Sharing out the kinetic energy in H₁₀⁹⁺ as a pentagonal antiprism

Nuclei 1–5 (charge 1) are at height z = 0.9, 1.275 from the z axis, at azimuths 0°, 72°, …, 288°; nuclei 6–10 (charge 1) are at height z = −0.9, 1.275 from the z axis, at azimuths 36°, 108°, …, 324°. They are held fixed. An electron in ℝ³, at distances r₁, …, r₁₀ from them, has H = −½Δ − 1/r₁ − … − 1/r₁₀ in atomic units. How well do fragments of fewer than 10 nuclei bound its ground energy E from below?

Bounds are rounded outwards (lower ones down, upper ones up), and distances before "or more" down. Gaps, and the percentages of them closed, come from the printed bounds.

The point group D₅d makes all 10 sites equivalent. The distances are
site | to 1–10
1 | 1.50 (×2), 1.96 (×2), 2.43 (×2), 2.74 (×2), 3.12

If H is an average of Hamiltonians with charges on fewer sites, E is at least the average of their ground energies, since H's ground state is a trial state for each of these fragments. If each fragment's weight is shared among its images under D₅d, it's enough to match the total charge 10 on {1–10}. Single atoms do best with charge 10 each, which gives E ≥ −50. For more sites, a search with linear programs picks weights, and charges in steps of 0.5. Beyond pairs it skips some sets of sites, favouring the most spread out. Pairs are certified in spheroidal coordinates, larger fragments by Birman–Schwinger.

With nearest-neighbour pairs:
−½Δ − 5/r₁ − 5/r₂ (sites 1.50 apart) ≥ −15.94, weight 1
Its images average to H, so E ≥ −15.94.

With all pairs:
−½Δ − 5/r₁ − 5/r₈ (sites 3.12 apart) ≥ −14.11, weight 1
Its images average to H, so E ≥ −14.11.

With triples:
−½Δ − 3/r₁ − 3/r₃ − 3/r₉ (sites 2.43, 2.74, 2.74 apart) ≥ −6.94, weight 1/3
−½Δ − 3.5/r₁ − 3.5/r₃ − 3.5/r₉ ≥ −8.97, weight 2/3
The charges add up: (1/3)(9) + (2/3)(10.5) = 10 on {1–10}. So E ≥ −(1/3)(6.94) − (2/3)(8.97) ≥ −8.30.

With quadruples:
−½Δ − 2.5/r₁ − 2.5/r₃ − 2.5/r₈ − 2.5/r₁₀ (sites 2.43, 3.12, 1.96, 1.96, 3.12, 2.43 apart) ≥ −6.54, weight 1
Its images average to H, so E ≥ −6.54.

With quintuples:
−½Δ − 2/r₁ − 1.5/r₂ − 2/r₄ − 2/r₇ − 2/r₉ (sites 1.49 or more apart) ≥ −5.72, weight 3/4
−½Δ − 2/r₁ − 2/r₂ − 2.5/r₄ − 2.5/r₇ − 2.5/r₁₀ (sites 1.49 or more apart) ≥ −7.26, weight 1/4
The charges add up: (3/4)(9.5) + (1/4)(11.5) = 10 on {1–10}. So E ≥ −(3/4)(5.72) − (1/4)(7.26) ≥ −6.11.

With sextuples:
−½Δ − 1.5/r₁ − 1.5/r₂ − 2/r₄ − 1.5/r₆ − 1.5/r₇ − 2/r₉ (sites 1.49 or more apart) ≥ −5.85, weight 1
Its images average to H, so E ≥ −5.85.

All 10 nuclei together, with 18 Sturmian shells each, give −5.5609 ≤ E ≤ −5.5594 in 5.0 s. Gaps are measured from −5.5594.
fragments | site sets tried | lower | gap/(−E) | previous gap closed | added time
atoms | 1 | −50 | 799% | – | –
nearest-neighbour pairs | 1 | −15.94 | 187% | 77% | 90 ms
all pairs | 5 | −14.11 | 154% | 18% | 0.3 s
triples | 4 | −8.30 | 49% | 68% | 11 s
quadruples | 4 | −6.54 | 18% | 64% | 8.4 s
quintuples | 4 | −6.11 | 9.9% | 44% | 16 s
sextuples | 4 | −5.85 | 5.2% | 47% | 17 s

By weight, the chosen pairs are 3.12 apart, against 2.26 over all 45 pairs. Searching again without one pair and its equivalents takes −14.11 to −14.33 for {1,8}. The pair bound lets each fragment choose its own state, with these uncertified moments:
state | ⟨−½Δ⟩ | ⟨1/r⟩ at 1–10
{1,8}, charges 5, 5 | 12.5 | 2.66
all 10 | 0.70 | 0.626
On average they pay 12.5 of kinetic energy for 26.6 of attraction, where the real state pays 0.70 for 6.3.

The nuclei repel by at least 21.13, so the −15.94 from nearest-neighbour pairs, unlike the atoms' bound, puts this geometry above −0.5, the energy of hydrogen and 9 distant bare nuclei.